Bounds on ground-state correlations in the Hubbard model on the square lattice at n = 1

Spin-½ electrons move on an infinite two-dimensional lattice. The bond vectors, in the lattice basis, are (1,0), (0,1). Each site has four bonds.

  H = −Σ_bonds t T_ij + Σ_sites (U/2) q_i²,

with T_ij = Σ_σ (c†_iσ c_jσ + h.c.) and q_i = n_i − 1. Here t = 1 and U = 3. There is n = 1 electron per site, and e is the ground-state energy per site. What can be proved about ⟨q(00)²⟩ and ⟨T(00,01)⟩ and about other local means, in any ground state averaged over the translations and point symmetries of H? Sites are named by position, so 10 is the site at (1,0).

Bounds and proved ranges are rounded outwards (lower ends down, upper ends up). Percentages and ratios come from the printed numbers.

Averaging also over spin rotations and the particle–hole symmetry changes none of the means bounded here. The state's expectation values (moments) have the given density, and obey four more kinds of constraint. Minimizing and maximizing a mean over all symmetric moments that do so is a semidefinite program, whose dual certifies the range.

Positivity: ⟨O†O⟩ ≥ 0 for every O on one bond, and for all linear combinations of the following. Operators are taken from windows: those of radius 0 to 3, counted in bonds, around the site 00 hold 1, 5, 13 and 25 sites. The largest supplies c_i; b_i. That of radius 2 supplies S_i; {n_i, n_i²}; c_i c_i; c†_i c_j; c_i c_j; q_i c_j; S_i c_j; c†_i c_j c_j; S_i S_j; S_i b_j. Here a pair i, j is a bond; b_iσ = (2n_i,−σ − 1)c_iσ; S is the spin. Adjoints and all spin components are included. Positivity is also imposed for all O on the sites 00 01 10 11. These involve 598 moments and give e ≥ −1.119.

Energy: a ground state lies below every trial state. Uncorrelated sites, filled at random so as to minimize just the on-site terms, have energy 0. A Hartree–Fock state in a doubled cell (local spins up to 0.28, hardly any net spin) gives e ≤ −0.946. Separate strips holding 7/8 of the bonds, in matrix-product states of bond dimension 50, give e ≤ −0.852. So the moments' energy is held below −0.946.

Stationarity: ⟨[H, O]⟩ = 0 for every number-conserving O. A search among O of low degree gave three independent equations with no new moments, raising the bound to −1.110. An example follows. We write P_ij = c†_i↑ c†_i↓ c_j↓ c_j↑ + h.c., X_ij = Σ_σ (c†_iσ c_jσ + h.c.)(n_i,−σ − ½), Y_ij = Σ_σ (c†_iσ c_jσ + h.c.)(n_i,−σ − n_j,−σ)², S_ij = ½ c†_i σ c_j + h.c. (σ being the Pauli matrices) and R_kij = c†_k↑ c†_k↓ (c_i↓ c_j↑ + c_j↓ c_i↑) + h.c.
O = Σ_σ (n_i,−σ − ½) c†_iσ c_jσ − h.c., with i = 20, j = 10, gives after merging equivalent terms
  −1 + 2⟨q(10)²⟩ − ⟨q(10) q(20)⟩ + 4⟨S(10)·S(20)⟩ + 2⟨P(10,20)⟩ + 1.5⟨Y(10,20)⟩ + 2⟨X(10,21)⟩ + ⟨X(00,20)⟩ − ⟨q(20) T(10,21)⟩ + 4⟨S(20)·S(10,21)⟩ + 2⟨R(20,10,21)⟩ − 0.5⟨q(20) T(10,30)⟩ + 2⟨S(20)·S(10,30)⟩ + ⟨R(20,10,30)⟩ = 0.
Without stationarity, the moments found at the lowest and highest ⟨q(00)²⟩ make it −1.10 and 0.78.

Stability: the state is a ground state of H − μN for some chemical potential μ, so ⟨O†[H − μN, O]⟩ ≥ 0. This is imposed for linear combinations of one-site operators from the window of radius 2. Particle–hole symmetry allows μ = 0, so they may add or remove particles. For Hermitian O it is the sum rule ⟨[O, [H, O]]⟩ ≥ 0:
  O = q(00) gives 4⟨T(00,01)⟩ ≥ 0.

The table has the proved ranges as constraints are added, and then as some are weakened again.
constraints | ⟨q(00)²⟩ | ⟨T(00,01)⟩ | seconds
single bonds and energy | 0.014 to 0.909 | 0.484 to 2.000 | <0.1
positivity and energy | 0.140 to 0.508 | 0.578 to 0.854 | 8
+ stationarity | 0.208 to 0.471 | 0.629 to 0.830 | 7
+ stability | 0.208 to 0.468 | 0.629 to 0.830 | 7
no energy ceiling | 0.106 to 0.483 | 0.267 to 0.830 | 8
no energy ceiling and no stability | 0.000 to 1.000 | −0.830 to 0.830 | 6
For ⟨q(00)²⟩, stationarity narrows the range by 29%, and stability then narrows it by 1.1%. With no ceiling it is 1.5 times as wide, and there stability cuts 62% of the range. For ⟨T(00,01)⟩, stationarity narrows the range by 27%. With no ceiling it is 2.8 times as wide, and there stability cuts 66% of the range.

With all constraints, the proved ranges are these, beside uncertified values.
mean | bonds apart | proved range | best trial state
⟨q(00)²⟩ | 0 | 0.208 to 0.468 | 0.340
⟨T(00,01)⟩ | 1 | 0.629 to 0.830 | 0.728
⟨S(00)·S(01)⟩ | 1 | −0.263 to 0.020 | −0.130
⟨S(00)·S(11)⟩ | 2 | −0.310 to 0.174 | 0.082
⟨S(00)·S(20)⟩ | 2 | −0.398 to 0.250 | 0.080
⟨q(00) q(01)⟩ | 1 | −0.181 to 0.059 | −0.066
⟨q(00) q(20)⟩ | 2 | −0.207 to 0.212 | −0.0002
⟨q(00) q(11)⟩ | 2 | −0.182 to 0.172 | −0.007
⟨P(00,01)⟩ | 1 | −0.036 to 0.142 | 0.066

The sign of the spin correlation is left open for ⟨S(00)·S(01)⟩, ⟨S(00)·S(11)⟩ and ⟨S(00)·S(20)⟩. The energy itself is known to 17% of the 0.946 gained over the uncorrelated sites: −1.110 ≤ e ≤ −0.946.